Casimir inequalities for a spin-(½, 1, 1, 1) Heisenberg strip with four sites, three squares and four pentagons per cell

Each cell n ∈ ℤ has spins aₙ, bₙ, cₙ and dₙ of lengths ½, 1, 1 and 1 (ħ = 1), and

H = Σₙ [aₙ·cₙ + aₙ·dₙ + bₙ·cₙ + bₙ·dₙ + bₙ·aₙ₊₁ + cₙ·bₙ₊₁ + dₙ·bₙ₊₁].

Bound the ground-state energy per cell, e, in exact rationals by adding angular momenta.

Bounds and percentage ranges are rounded outwards (lower ends down, upper ends up), but a fraction's decimal after ≈ is rounded to the nearest. The gap and percentages come from the printed bounds.

Averaged over n, let x = ⟨aₙ·cₙ + aₙ·dₙ⟩/2, y = ⟨bₙ·cₙ + bₙ·dₙ⟩/2, z = ⟨bₙ·aₙ₊₁⟩ and u = ⟨cₙ·bₙ₊₁ + dₙ·bₙ₊₁⟩/2, so that e = 2x + 2y + z + 2u. A block here is two groups of spins, with one coupling inside each and one between them. The pairs in a group of total length A add up to [A(A + 1) − Σs(s + 1)]/2, and groups of lengths A ≥ B have a scalar product in [−B(A + 1), AB]. A block's lowest level, averaged over its images under the lattice's symmetries, is a linear inequality on the means, and a linear program combines these.

Single bonds give x ≥ −1, y ≥ −2, z ≥ −1 and u ≥ −2, so e ≥ −2 − 4 − 1 − 4 = −11.

Blocks of three spins:
- a₁·(c₁ + d₁) ≥ −½×(2 + 1), so x ≥ −3/4 (the last optimum had −1).
- a₂·(b₁ + c₂) ≥ −½×(2 + 1), so x + z ≥ −3/2 (was −2).
- b₂·(d₁ + c₂) ≥ −1×(2 + 1), so y + u ≥ −3 (was −4).
Then e = x + (x + z) + 2(y + u) ≥ −3/4 − 3/2 − 6 = −33/4 = −8.25. An optimal point is x = −3/4, y = −3/2, z = −3/4, u = −3/2.

Blocks of four spins:
- a₂·(b₁ + c₂ + d₂) ≥ −½×(3 + 1), so 2x + z ≥ −2 (was −9/4).
- b₂·(c₁ + d₁ + c₂) ≥ −1×(3 + 1), so y + 2u ≥ −4 (was −9/2).
- b₂·(d₁ + c₂ + d₂) ≥ −1×(3 + 1), so 2y + u ≥ −4 (was −9/2).
Then e = (2x + z) + (2/3)(y + 2u) + (2/3)(2y + u) ≥ −2 − 8/3 − 8/3 = −22/3 ≈ −7.3333. An optimal point is x = −7/12, y = −4/3, z = −5/6, u = −4/3.

Blocks of five spins:
- b₂·(c₁ + d₁ + c₂ + d₂) ≥ −1×(4 + 1), so y + u ≥ −5/2 (was −8/3).
Then e = (2x + z) + 2(y + u) ≥ −2 − 5 = −7. An optimal point is x = −3/4, y = −1, z = −1/2, u = −3/2. Such blocks of six gain nothing in x, y, z and u alone.

Bring in the uncoupled p = ⟨cₙ·dₙ⟩, q = ⟨cₙ·aₙ₊₁ + dₙ·aₙ₊₁⟩/2, r = ⟨cₙ·dₙ₊₁ + dₙ·cₙ₊₁⟩/2 and t = ⟨cₙ·cₙ₊₁ + dₙ·dₙ₊₁⟩/2, which must cancel in the end:
- With a₂ + c₂ + d₂ of length ½, 3/2 or 5/2, −3 d₁·(a₂ + c₂ + d₂) + 2 (a₂·c₂ + a₂·d₂ + c₂·d₂) is at least −3/2 − 4 = −11/2, −9/2 − 1 = −11/2 or −15/2 + 4 = −7/2, so 4x + 2p − 3q − 3r − 3t ≥ −11/2.
- With b₁ + a₂ of length ½ or 3/2, (b₁ + a₂)·(c₁ + d₁) + 2 b₁·a₂ is at least −3/2 − 2 = −7/2 or −9/2 + 1 = −7/2, so y + z + q ≥ −7/4.
- With c₁ + d₁ + c₂ of length 0, 1, 2 or 3, 3 b₂·(c₁ + d₁ + c₂) + c₁·d₁ + c₁·c₂ + d₁·c₂ is at least 0 − 3 = −3, −6 − 2 = −8, −9 + 0 = −9 or −12 + 3 = −9, so 3y + 6u + p + r + t ≥ −9.
- With c₁ + d₁ + c₂ + d₂ of length 0, 1, 2, 3 or 4, 4 b₂·(c₁ + d₁ + c₂ + d₂) + c₁·d₁ + c₁·c₂ + c₁·d₂ + d₁·c₂ + d₁·d₂ + c₂·d₂ is at least −4, −11, −13, −14 or −14, so 4y + 4u + p + r + t ≥ −7.
- c₁·d₁ ≤ 1×1, so p ≤ 1.
Then e = (2/7)x + (4/7)(2x + z) + (1/7)(4x + 2p − 3q − 3r − 3t) + (3/7)(y + z + q) + (1/7)(3y + 6u + p + r + t) + (2/7)(4y + 4u + p + r + t) − (5/7)p ≥ −3/14 − 8/7 − 11/14 − 3/4 − 9/7 − 2 − 5/7 = −193/28 ≈ −6.8929. An optimal point is x = −3/4, y = −27/28, z = −1/2, u = −83/56, p = 1, q = −2/7, r = 61/70, t = 32/35.

All two-group blocks of up to six among seven consecutive spins (ordered a₁, b₁, c₁, d₁, a₂, …), with 16 unknowns, give e ≥ −6.3839 from 16 inequalities, a separate certificate that is not printed. The uncoupled p, q, r and t were picked with hindsight, by trying subsets of the means in this program's certificate.

From above, take products of blocks in which two groups at full length are coupled to their least total spin. The projection theorem gives the moments, and a bond between blocks has their product. Periods of 1 and 2 cells were searched.
- Single spins, repeated every cell: point a₁, b₁ up and c₁, d₁ down. Then x = −1/2, y = −1, z = 1/2 and u = −1, so e ≤ −9/2 = −4.5.
- Pairs: nothing lower was found.
- Up to four spins, repeated every cell: couple c₁ + d₁ (spin 2) with a₁ to total spin 3/2, pointing up, so that, for example, ⟨a₁·c₁⟩ = −3/4, ⟨cᶻ₁⟩ = 9/10 and ⟨aᶻ₁⟩ = −3/10; point b₁ down. Then x = −3/4, y = −9/10, z = 3/10 and u = −9/10, so e ≤ −24/5 = −4.8.

Numerically, locally translation-invariant density matrices on 8 spins certify e ≥ −6.203 (0.9 s for the best cluster tried), and a matrix-product state of bond dimension 32 certifies e ≤ −6.009 (1 s). The gap between the rational bounds −6.3839 (from all two-group blocks) and −24/5 is 1.58, about 26% of |e| ≈ 6.009. By the numerical bounds, the rational lower bound's own error is 11 to 24% of that gap.

The matrix-product state has x = −0.7238, y = −1.1346, z = 0.0771, u = −1.1848, p = 1.0000, q = −0.2178, r = 0.6887 and t = 0.6887 (uncertified). Its excess over −193/28 is the sum of each inequality's slack times its multiplier:

inequality | slack | multiplier | product
x ≥ −3/4 | 0.0262 | 2/7 | 0.0075
2x + z ≥ −2 | 0.6295 | 4/7 | 0.3597
4x + 2p − 3q − 3r − 3t ≥ −11/2 | 1.1260 | 1/7 | 0.1609
y + z + q ≥ −7/4 | 0.4747 | 3/7 | 0.2034
3y + 6u + p + r + t ≥ −9 | 0.8648 | 1/7 | 0.1235
4y + 4u + p + r + t ≥ −7 | 0.0998 | 2/7 | 0.0285
p ≤ 1 | 0.0000 | 5/7 | 0.0000

These products, from the rounded means, add up to 0.8835.

With coupling J on the u bonds, e = 2x + 2y + z + 2Ju. Keep to coupled pairs. Other blocks then matter too:
- b₁·(c₁ + d₁) ≥ −1×(2 + 1), so y ≥ −3/2.
- b₂·(c₁ + d₁) ≥ −1×(2 + 1), so u ≥ −3/2.

J | optimal x, y, z, u | e ≥
0 to 1 | −3/4, −3/2, −1/2, −1 | −5 − 2J
1 to 4 | −3/4, −1, −1/2, −3/2 | −4 − 3J